How few T2′ squares a good lower bound needs

Example 1: TiN⁻ (singlet), in 6-31G

TiN⁻. Its nuclei are fixed at these points, in Å:
Ti 0 0 −0.391
N 0 0 1.229
We keep 10 electrons in 26 localized RHF/6-31G orbitals, and freeze 20 core electrons. Filled in Hartree–Fock: 1 = s(Ti), 2 = σ(Ti–N), 3 = πy(Ti–N), 4 = πx(Ti–N), 5 = s(N). Empty: 6 = dxy(Ti), 7 = dx²−y²(Ti), 8 = σ*(Ti–N), 9 = πy*(Ti–N), 10 = πx*(Ti–N). Outer (empty, and beyond the valence shells): 11–22 = s, px, py, pz, px′, py′, pz′, dxy, dyz, dz², dxz, dx²−y² on Ti; 23–26 = s, px, py, pz on N.

H is the Hamiltonian in these orbitals, defined by its integrals rounded to doubles, and E₀ is its lowest singlet energy, in this finite basis and not the continuum. Energies are in millihartree, measured from the Hartree–Fock energy, rounded to −902.64401 hartree. Hartree–Fock means the solution that our iterations reach, which need not be the lowest. Bounds are proved, rounding errors included, and other numbers are only computed. The bounds are rounded outwards, and the windows between them come from the printed numbers, as do percentages. A solve can stop short of its optimum, usually by under 0.1 millihartree, so two solves of the same program can differ slightly.

A lower bound L comes from a semidefinite program that writes H − L as a sum of squares, plus terms that vanish at this electron number and spin. The P, Q and G conditions supply the squares O†O in which O is a sum of terms a_p a_q (P), of terms a†_p a†_q (Q), or of terms a†_p a_q and a constant (G). The T2′ condition supplies (C + u)†(C + u) + (C + v)(C + v)†, whose three-body parts cancel. Here C is a sum of cubic terms a†_p a_q a_r, and u and v are sums of single annihilators. We use the doublet part of T2′, in which C has spin ½ and is a sum of terms E_pq a_r, where E_pq = a†_p↑ a_q↑ + a†_p↓ a_q↓. The dual program minimizes the energy over one- and two-electron density matrices that give the vanishing terms a zero mean and no allowed square a negative one. No real state need have these relaxed density matrices. A square's mean is a quadratic form in its coefficients, so each condition says that this form's matrix has no negative eigenvalue. To write it, we normal-order the terms with respect to Hartree–Fock, and count distinct products of spin-orbital operators as orthonormal.

An upper bound comes from a trial state, for which we try two or more choices of orbitals and starting point, suggested by a rough solve with T2′, and keep the most promising. Apart from the bound, we compute the state's second-order perturbation correction, from a random sample of its terms if there are too many to sum.

A selected-CI trial state of about 500,000 determinants in localized orbitals gives E₀ ≤ −293.7, and second-order perturbation theory would lower its energy by 1.8. P, Q and G give E₀ ≥ −351.4, so the window between the bounds is 57.7 wide.

With T2′ in full, E₀ ≥ −300.2, a window of 6.5. The certificate isn't unique, since a conserved quantity such as N̂ times an annihilator can be moved between C and u and v. We move all of those out of C, which makes its coefficients traceless. We count a doublet of squares as one, and call the sum of its squared coefficients its weight. The certificate then has 29 orthogonal T2′ squares that weigh over 1 millihartree, and their weights are 2700, 2400, 2100, 2100, 2000, 2000, 1900, 1800, 1800, 1100, 960, 680, 670, 560, 490, 430, 430, 370, 370, 370, 310, 230, 84, 84, 46, 41, 8.5, 3.8 and 2.3. That count can be set by how many squares our solver starts with (one for each orbital and four more), and need not be what the optimum requires.

A solver that stores the squares themselves pays for each one, so we now limit their number, and leave P, Q and G unlimited. The problem is no longer convex, so these bounds are proved but may not be the best at each rank. Each new square starts from a lowest eigenvector of the whole T2′ matrix at the present relaxed density matrices, and then all the squares are optimized again. We try the ranks 1 to 6, 8, 10 and 13, and stop early if we have 98.5% of the gain of T2′ in full. Eigenvalues are in thousandths. We rotate the squares among themselves so that their u and v are concentrated on few orbitals, and show their largest coefficients, in √hartree, for annihilators of spin up and with the doublet's whole weight. We show them up to rank 6, and at the last rank. E(p,q) is E_pq.

Rank 1. The lowest eigenvalues beforehand are −73.4, −46.4, −46.4, −45.4 and −44.0.
Square 1 weighs 2300 and is led by s(N): v = 0.70 a5 + 0.50 a2 + …, u = 0.56 a8 − 0.47 a26 + 0.31 a23 + …, C = 0.09 E(26,5) a23 + 0.07 E(20,2) a20 + 0.07 E(5,5) a5 + …
This gives E₀ ≥ −334.8, a window of 41.1, and gains 16.6.

Rank 2. The lowest eigenvalues beforehand are −59.8, −38.6, −38.6, −33.8 and −32.5.
Square 1 weighs 3100: v = −0.16 a3 + 0.10 a4 + 0.09 a2 + …, u = 0.38 a8 − 0.17 a26 + …, C = 0.19 E(24,5) a24 + 0.19 E(25,5) a25 − 0.16 E(8,2) a23 + …
Square 2 weighs 2400 and is led by s(N): v = 0.73 a5 + 0.47 a2 + …, u = 0.51 a23 − 0.50 a26 + 0.36 a14 + …, C = −0.09 E(23,3) a25 − 0.08 E(23,4) a24 + 0.07 E(23,8) a23 + …
This gives E₀ ≥ −326.8, a window of 33.1, and gains 8.0.

Rank 3. The lowest eigenvalues beforehand are −41.3, −31.5, −26.9, −25.3 and −23.6.
Square 1 weighs 2500 and is led by s(N): v = 0.74 a5 + 0.47 a2 + …, u = 0.64 a23 − 0.56 a26 + 0.36 a14 + …, C = −0.09 E(23,23) a23 − 0.08 E(23,4) a24 − 0.08 E(23,3) a25 + …
Square 2 weighs 2300: v = 0.24 a2 − 0.13 a3 + …, u = 0.47 a8 − 0.32 a26 − 0.11 a11 + …, C = 0.19 E(24,5) a24 + 0.16 E(26,5) a26 + 0.13 E(25,5) a25 + …
Square 3 weighs 2100: v = 0.29 a4 + …, u = 0.41 a25 + 0.39 a9 + 0.20 a13 + 0.12 a19 + …, C = −0.11 E(23,23) a3 − 0.11 E(25,25) a3 − 0.11 E(5,5) a3 + …
This gives E₀ ≥ −320.3, a window of 26.6, and gains 6.5.

Rank 4. The lowest eigenvalues beforehand are −33.7, −21.3, −20.2, −18.6 and −15.1.
Square 1 weighs 2700 and is led by outer s(N): v = 0.77 a5 + 0.42 a2 + …, u = 0.94 a23 − 0.36 a26 + 0.30 a14 + …, C = −0.12 E(26,26) a5 − 0.11 E(25,25) a5 − 0.11 E(24,24) a5 + …
Square 2 weighs 2000 and is led by σ*(Ti–N): v = 0.32 a2 + …, u = 0.58 a8 − 0.58 a26 − 0.15 a11 + …, C = 0.12 E(23,5) a23 + 0.11 E(26,5) a26 + 0.11 E(5,5) a5 + …
Square 3 weighs 1800 and is led by outer px(N): v = 0.31 a4 + …, u = 0.63 a24 + 0.46 a10 + 0.21 a12 + 0.17 a21 + …, C = −0.15 E(23,23) a4 − 0.12 E(23,24) a5 − 0.12 E(5,4) a5 + …
Square 4 weighs 1800 and is led by outer py(N): v = 0.33 a3 + …, u = 0.64 a25 + 0.46 a9 + 0.21 a13 + 0.17 a19 + …, C = −0.15 E(23,23) a3 − 0.12 E(23,25) a5 − 0.12 E(5,3) a5 + …
This gives E₀ ≥ −314.3, a window of 20.6, and gains 6.0.

Rank 5. The lowest eigenvalues beforehand are −28.4, −15.2, −15.1, −11.5 and −10.9.
Square 1 weighs 3000 and is led by outer s(N): v = 0.78 a5 + 0.48 a2 + …, u = 1.15 a23 + 0.44 a20 + …, C = −0.12 E(26,26) a5 − 0.11 E(24,24) a5 − 0.11 E(25,25) a5 + …
Square 2 weighs 2000 and is led by outer pz(N): v = −0.25 a2 + …, u = 0.68 a26 − 0.59 a8 − 0.17 a14 + 0.16 a20 + …, C = −0.10 E(5,5) a5 − 0.09 E(23,26) a5 + 0.09 E(23,23) a2 + …
Square 3 weighs 1800 and is led by outer py(N): v = 0.35 a3 + …, u = 0.69 a25 + 0.45 a9 + 0.20 a13 + 0.17 a19 + …, C = −0.14 E(23,23) a3 − 0.13 E(23,25) a5 − 0.12 E(5,3) a5 + …
Square 4 weighs 1800 and is led by outer px(N): v = 0.34 a4 + …, u = 0.68 a24 + 0.45 a10 + 0.20 a12 + 0.18 a21 + …, C = −0.14 E(23,23) a4 − 0.13 E(23,24) a5 − 0.11 E(5,4) a5 + …
Square 5 weighs 1600 and is led by outer dz²(Ti): v = −0.24 a1 + 0.14 a2 + …, u = 0.44 a20 − 0.35 a14 + …, C = 0.11 E(19,9) a8 + 0.11 E(21,10) a8 + 0.10 E(18,6) a8 + …
This gives E₀ ≥ −311.6, a window of 17.9, and gains 2.7.

Rank 6. The lowest eigenvalues beforehand are −9.2, −8.9, −8.9, −8.2 and −7.4.
Square 1 weighs 3100 and is led by outer s(N): v = 0.76 a5 + 0.52 a2 + …, u = 1.26 a23 + 0.35 a20 + …, C = −0.10 E(25,25) a5 − 0.09 E(24,24) a5 − 0.09 E(26,26) a5 + …
Square 2 weighs 2100 and is led by outer pz(N): u = 1.04 a26 − 0.35 a8 − 0.22 a14 + …, C = −0.06 E(18,18) a1 − 0.06 E(22,22) a1 − 0.06 E(8,2) a2 + …
Square 3 weighs 1900 and is led by outer dz²(Ti): v = 0.21 a4 − 0.17 a1 + …, u = 0.66 a20 − 0.32 a14 − 0.22 a8 + …, C = 0.12 E(19,9) a8 + 0.12 E(21,10) a8 + 0.09 E(18,6) a8 + …
Square 4 weighs 1700 and is led by outer py(N): v = 0.35 a3 + …, u = 0.73 a25 + 0.45 a9 + 0.19 a13 + 0.16 a19 + …, C = −0.13 E(23,25) a5 − 0.13 E(23,23) a3 − 0.11 E(5,3) a5 + …
Square 5 weighs 1600 and is led by outer px(N): v = 0.17 a4 + …, u = 0.79 a24 + 0.46 a10 + 0.19 a12 + 0.18 a21 + …, C = −0.11 E(23,24) a5 − 0.10 E(23,23) a4 − 0.10 E(5,5) a4 + …
Square 6 weighs 1500 and is led by σ*(Ti–N): v = −0.19 a4 − 0.14 a1 + 0.13 a2 + …, u = 0.44 a8 − 0.15 a14 + …, C = 0.11 E(5,5) a5 + 0.09 E(23,26) a5 − 0.08 E(23,23) a2 + …
This gives E₀ ≥ −309.5, a window of 15.8, and gains 2.1.

Rank 8. The lowest eigenvalues beforehand are −9.1, −8.6, −8.3, −7.1 and −6.8.
This gives E₀ ≥ −306.0, a window of 12.3, and gains 3.5.

Rank 10. The lowest eigenvalues beforehand are −6.8, −6.1, −6.1, −5.6 and −4.0.
This gives E₀ ≥ −303.8, a window of 10.1, and gains 2.2.

Rank 13. The lowest eigenvalues beforehand are −5.5, −5.0, −4.8, −3.9 and −3.7.
Square 1 weighs 2500 and is led by outer s(N): u = 1.45 a23 + …, C = 0.03 E(23,5) a5 + 0.03 E(18,1) a18 + 0.03 E(22,1) a22 + …
Square 2 weighs 2100 and is led by outer dxz(Ti): v = 0.44 a2 + 0.30 a5 + …, u = 1.23 a21 + …, C = 0.05 E(18,6) a10 + 0.05 E(22,7) a10 + 0.04 E(19,9) a10 + …
Square 3 weighs 2000 and is led by outer pz(N): u = 1.28 a26 + …, C = −0.05 E(8,2) a2 − 0.05 E(5,5) a5 + 0.04 E(2,2) a2 + …
Square 4 weighs 2000 and is led by outer dyz(Ti): u = 1.28 a19 + …, C = 0.06 E(18,6) a9 + 0.06 E(22,7) a9 + 0.05 E(21,10) a9 + …
Square 5 weighs 2000 and is led by outer px(N): u = 1.28 a24 + …, C = 0.04 E(24,4) a4 − 0.04 E(24,10) a4 − 0.04 E(5,5) a4 + …
Square 6 weighs 1900 and is led by outer py(N): u = 1.29 a25 + …, C = 0.04 E(25,3) a3 − 0.04 E(25,9) a3 − 0.04 E(5,5) a3 + …
Square 7 weighs 1800 and is led by outer dz²(Ti): v = 0.26 a5 + …, u = 1.15 a20 + …, C = 0.07 E(18,6) a8 + 0.07 E(22,7) a8 + 0.06 E(21,10) a8 + …
Square 8 weighs 1100 and is led by σ*(Ti–N): v = 0.14 a2 + …, u = 0.53 a8 − 0.15 a11 + …, C = 0.11 E(8,2) a20 − 0.10 E(21,10) a20 + 0.10 E(18,18) a1 + …
Square 9 weighs 1000 and is led by outer pz(Ti): v = 0.30 a1 + 0.08 a4 + …, u = 0.36 a14 + 0.08 a17 + …, C = −0.12 E(18,1) a18 − 0.11 E(22,1) a22 − 0.09 E(16,16) a1 + …
Square 10 weighs 1000 and is led by πx*(Ti–N): v = 0.20 a4 + 0.17 a2 + …, u = 0.41 a10 + 0.29 a12 + …, C = −0.12 E(5,4) a5 − 0.11 E(21,10) a21 − 0.11 E(5,5) a4 + …
Square 11 weighs 970 and is led by πy*(Ti–N): v = 0.16 a4 + …, u = 0.43 a9 + 0.32 a13 + …, C = −0.10 E(5,5) a3 − 0.09 E(5,3) a5 + 0.08 E(8,2) a19 + …
Square 12 weighs 880 and is led by πy(Ti–N): v = 0.41 a3 + …, u = 0.16 a16 + …, C = 0.13 E(22,18) a4 − 0.13 E(18,22) a4 − 0.12 E(19,9) a19 + …
Square 13 weighs 870 and is led by s(N): v = 0.51 a5 − 0.14 a4 + …, u = 0.25 a14 + 0.16 a12 + 0.10 a10 + …, C = −0.08 E(23,23) a5 − 0.07 E(23,26) a5 − 0.07 E(26,26) a5 + …
This gives E₀ ≥ −302.3, a window of 8.6, and gains 1.5.

Of the 51.2 that T2′ can gain, rank 1 gets 32%, rank 4 gets 72% and rank 10 gets 93%.

Example 2: selenoformaldehyde with its C–H4 bond stretched to 1.25 Å, in 6-31G

The definitions and methods carry over from above, with every symbol now referring to this example.

Selenoformaldehyde (CH₂Se, SMILES C=[Se]), with its C–H4 bond stretched from 1.08 to 1.25 Å. Its nuclei are fixed at these points, in Å:
C −0.027 1.378 0
Se 0.003 −0.361 0
H3 −0.954 1.935 0
H4 1.022 2.058 0
We keep 12 electrons in 25 localized RHF/6-31G orbitals, and freeze 30 core electrons. Filled in Hartree–Fock: 1 = σ(C–Se), 2 = πz(C–Se), 3 = σ(C–H3), 4 = σ(C–H4), 5 = s(Se), 6 = p(Se). Empty: 7 = σ*(C–Se), 8 = πz*(C–Se), 9 = σ*(C–H3), 10 = σ*(C–H4). Outer (empty, and beyond the valence shells): 11–14 = s, px, py, pz on C; 15–23 = s, px, py, pz, dxy, dyz, dz², dxz, dx²−y² on Se; 24 = s on H3; 25 = s on H4.

Energies are in millihartree, measured from the Hartree–Fock energy, rounded to −2438.43388 hartree.

A selected-CI trial state of about 1.9 million determinants in localized orbitals gives E₀ ≤ −180.5, and second-order perturbation theory would lower its energy by 0.15. P, Q and G give E₀ ≥ −229.2, so the window between the bounds is 48.7 wide.

With T2′ in full, E₀ ≥ −182.3, a window of 1.8. The certificate then has 29 orthogonal T2′ squares that weigh over 1 millihartree, and their weights are 7700, 7700, 7700, 7600, 7500, 2300, 2100, 1900, 1800, 1700, 1500, 1500, 1200, 1100, 1000, 1000, 800, 760, 670, 660, 580, 550, 370, 300, 37, 21, 11, 7.6 and 2.6.

Rank 1. The lowest eigenvalues beforehand are −32.7, −24.9, −24.6, −23.7 and −22.8.
Square 1 weighs 3100 and is led by σ*(C–Se): v = 0.56 a1 + 0.54 a3 + 0.43 a4 + …, u = 0.63 a7 + 0.27 a17 + …, C = 0.19 E(5,5) a5 + 0.11 E(2,5) a20 + 0.11 E(22,20) a6 + …
This gives E₀ ≥ −212.7, a window of 32.2, and gains 16.5.

Rank 2. The lowest eigenvalues beforehand are −21.1, −18.7, −17.8, −15.7 and −14.8.
Square 1 weighs 7200: v = 0.11 a2 + …, u = −0.06 a9 − 0.05 a8 + 0.04 a10 + 0.04 a14 + …, C = 0.58 E(5,5) a5 + 0.45 E(9,9) a3 − 0.42 E(19,23) a6 + …
Square 2 weighs 3500 and is led by σ(C–Se): v = 0.65 a1 + 0.43 a4 + 0.41 a3 + …, u = 0.62 a7 + 0.27 a17 + …, C = 0.18 E(21,20) a2 + 0.18 E(23,19) a6 + 0.17 E(22,20) a6 + …
This gives E₀ ≥ −204.1, a window of 23.6, and gains 8.6.

Rank 3. The lowest eigenvalues beforehand are −12.6, −11.9, −10.4, −10.1 and −9.5.
Square 1 weighs 8900: v = 0.08 a2 − 0.08 a5 + …, u = −0.07 a8 − 0.06 a7 − 0.04 a17 + …, C = 0.49 E(5,5) a5 + 0.48 E(9,9) a3 − 0.42 E(19,23) a6 + …
Square 2 weighs 4800 and is led by σ(C–Se): v = 0.81 a1 + 0.31 a5 + …, u = 0.62 a7 + 0.26 a17 − 0.23 a10 + …, C = 0.30 E(23,19) a6 − 0.29 E(19,23) a6 + 0.25 E(21,20) a2 + …
Square 3 weighs 2700 and is led by σ(C–H4): v = 0.65 a4 + 0.50 a3 + …, u = −0.58 a10 − 0.23 a25 − 0.20 a12 + …, C = −0.14 E(23,19) a6 + 0.12 E(10,4) a12 + 0.12 E(19,23) a6 + …
This gives E₀ ≥ −197.6, a window of 17.1, and gains 6.5.

Rank 4. The lowest eigenvalues beforehand are −9.1, −8.0, −7.8, −6.5 and −5.8.
Square 1 weighs 8200: v = 0.16 a2 + …, u = −0.09 a8 + 0.08 a7 − 0.08 a12 + 0.06 a14 + …, C = 0.45 E(3,3) a3 − 0.43 E(19,23) a6 + 0.42 E(23,19) a6 + …
Square 2 weighs 4600 and is led by s(Se): v = 0.78 a5 + …, u = 0.65 a7 + 0.26 a17 + 0.16 a12 + …, C = −0.29 E(19,23) a6 + 0.26 E(23,19) a6 + 0.22 E(23,5) a21 + …
Square 3 weighs 3200 and is led by σ(C–Se): v = 0.93 a1 + 0.32 a5 + …, u = 0.68 a12 − 0.46 a9 − 0.26 a24 + …, C = 0.16 E(23,19) a6 − 0.16 E(20,21) a2 + 0.14 E(21,20) a2 + …
Square 4 weighs 2400 and is led by σ(C–H4): v = 0.69 a4 + 0.40 a3 + …, u = −0.65 a10 − 0.28 a25 + …, C = 0.11 E(25,10) a25 + 0.10 E(10,4) a12 + 0.09 E(10,4) a11 + …
This gives E₀ ≥ −193.5, a window of 13.0, and gains 4.1.

Rank 5. The lowest eigenvalues beforehand are −6.8, −5.9, −4.3, −4.1 and −3.5.
Square 1 weighs 6100: v = 0.57 a2 + …, u = 0.19 a14 + 0.11 a7 + …, C = 0.44 E(23,19) a6 − 0.42 E(19,23) a6 + 0.38 E(21,20) a2 + …
Square 2 weighs 4500 and is led by s(Se): v = 0.82 a5 + …, u = 0.57 a7 + 0.26 a17 − 0.25 a9 + 0.22 a12 + …, C = −0.26 E(19,23) a6 + 0.22 E(23,19) a6 + 0.21 E(23,5) a21 + …
Square 3 weighs 3200 and is led by σ(C–Se): v = 0.97 a1 + 0.34 a5 + …, u = −0.72 a9 − 0.45 a24 + 0.20 a12 + …, C = 0.13 E(20,20) a5 − 0.11 E(20,21) a2 + 0.10 E(19,5) a19 + …
Square 4 weighs 2600 and is led by σ(C–H3): v = 0.89 a3 + …, u = −0.69 a14 − 0.58 a12 + 0.21 a11 + …, C = −0.13 E(9,9) a3 + 0.13 E(24,24) a9 + 0.11 E(24,9) a24 + …
Square 5 weighs 2300 and is led by σ(C–H4): v = 0.79 a4 + …, u = −0.58 a10 − 0.35 a25 + 0.19 a14 + …, C = 0.15 E(25,10) a25 + 0.10 E(25,25) a10 − 0.09 E(10,10) a4 + …
This gives E₀ ≥ −189.8, a window of 9.3, and gains 3.7.

Rank 6. The lowest eigenvalues beforehand are −3.7, −2.4, −2.1, −2.1 and −1.9.
Square 1 weighs 6000: v = 0.57 a2 + …, C = 0.45 E(23,19) a6 − 0.44 E(19,23) a6 + 0.41 E(21,20) a2 + …
Square 2 weighs 4300 and is led by s(Se): v = 0.77 a5 + …, u = 0.60 a7 + 0.27 a17 − 0.22 a9 + …, C = −0.23 E(19,23) a6 + 0.22 E(23,5) a21 + 0.20 E(23,19) a6 + …
Square 3 weighs 3000 and is led by σ(C–Se): v = 0.85 a1 + 0.37 a5 + 0.17 a3 + …, u = −0.83 a9 − 0.50 a24 + …, C = 0.12 E(20,20) a5 − 0.11 E(19,23) a6 − 0.10 E(20,21) a2 + …
Square 4 weighs 2500 and is led by outer px(C): v = −0.71 a3 + 0.25 a5 + 0.22 a1 + …, u = 1.00 a12 + 0.21 a19 + …, C = −0.13 E(24,9) a24 − 0.13 E(24,24) a9 + 0.12 E(9,9) a3 + …
Square 5 weighs 2300 and is led by σ(C–H4): v = 0.79 a4 + 0.28 a3 + …, u = −0.65 a10 − 0.36 a25 + …, C = 0.15 E(25,10) a25 − 0.11 E(10,10) a4 + 0.09 E(25,25) a10 + …
Square 6 weighs 2200 and is led by outer pz(C): v = −0.45 a3 − 0.41 a1 + 0.33 a6 + …, u = 0.92 a14 − 0.34 a11 + …, C = 0.08 E(19,23) a1 − 0.07 E(22,21) a2 + 0.06 E(22,21) a8 + …
This gives E₀ ≥ −188.4, a window of 7.9, and gains 1.4.

Rank 8. The lowest eigenvalues beforehand are −2.1, −1.8, −1.8, −1.5 and −1.3.
This gives E₀ ≥ −186.2, a window of 5.7, and gains 2.2.

Rank 10. The lowest eigenvalues beforehand are −1.2, −1.2, −1.0, −0.9 and −0.9.
This gives E₀ ≥ −185.0, a window of 4.5, and gains 1.2.

Rank 13. The lowest eigenvalues beforehand are −1.2, −0.7, −0.6, −0.6 and −0.5.
Square 1 weighs 4200: v = 0.57 a2 + …, C = 0.36 E(21,20) a2 − 0.35 E(20,21) a2 − 0.33 E(19,23) a6 + …
Square 2 weighs 3800 and is led by outer dxy(Se): v = −0.37 a6 + …, u = 1.36 a19 − 0.58 a16 + …, C = −0.23 E(21,22) a2 + 0.23 E(22,21) a2 + 0.15 E(22,6) a22 + …
Square 3 weighs 3600 and is led by s(Se): v = 0.92 a5 + …, u = −0.65 a23 − 0.39 a15 − 0.32 a17 − 0.28 a21 + …, C = −0.26 E(22,5) a22 − 0.17 E(19,5) a19 + 0.17 E(22,21) a6 + …
Square 4 weighs 3300 and is led by σ*(C–Se): u = 0.70 a7 + 0.39 a17 + 0.21 a23 + 0.14 a21 + …, C = −0.32 E(19,23) a6 + 0.26 E(23,19) a6 + 0.19 E(22,20) a6 + …
Square 5 weighs 2500 and is led by outer dyz(Se): u = 1.28 a20 − 0.58 a18 + …, C = 0.15 E(21,22) a6 − 0.13 E(22,21) a6 − 0.10 E(23,22) a6 + …
Square 6 weighs 2500 and is led by outer py(C): v = 0.52 a3 − 0.47 a1 + …, u = 1.13 a13 + …, C = −0.11 E(24,3) a24 + 0.09 E(24,24) a9 + 0.09 E(24,9) a24 + …
Square 7 weighs 2300 and is led by outer s(C): v = 0.33 a3 + …, u = 1.36 a11 + …, C = −0.07 E(24,3) a24 − 0.07 E(23,7) a23 + 0.06 E(24,24) a9 + …
Square 8 weighs 2100 and is led by σ(C–Se): v = 0.81 a1 + 0.60 a3 + …, u = −0.38 a15 + …, C = 0.17 E(23,19) a6 − 0.14 E(19,23) a6 − 0.09 E(20,21) a2 + …
Square 9 weighs 2000 and is led by outer px(C): v = −0.28 a3 + …, u = 1.19 a12 + …, C = 0.07 E(7,1) a19 − 0.06 E(19,23) a6 − 0.06 E(23,5) a21 + …
Square 10 weighs 2000 and is led by outer pz(C): u = 1.13 a14 + …, C = 0.11 E(19,23) a6 − 0.10 E(23,19) a6 − 0.08 E(22,6) a23 + …
Square 11 weighs 1700 and is led by σ*(C–H3): u = 0.97 a9 + 0.61 a24 + …, C = −0.12 E(24,3) a24 + 0.10 E(23,5) a21 + 0.09 E(3,3) a9 + …
Square 12 weighs 1600 and is led by σ*(C–H4): u = 0.80 a10 + 0.47 a25 + …, C = −0.16 E(25,4) a25 + 0.14 E(21,5) a21 − 0.13 E(19,23) a5 + …
Square 13 weighs 1600 and is led by σ(C–H4): v = 0.79 a4 + …, u = 0.24 a15 − 0.21 a16 + …, C = −0.19 E(25,4) a25 + 0.16 E(25,10) a25 + 0.16 E(25,25) a10 + …
This gives E₀ ≥ −184.2, a window of 3.7, and gains 0.8.

Of the 46.9 that T2′ can gain, rank 1 gets 35%, rank 4 gets 76% and rank 8 gets 92%.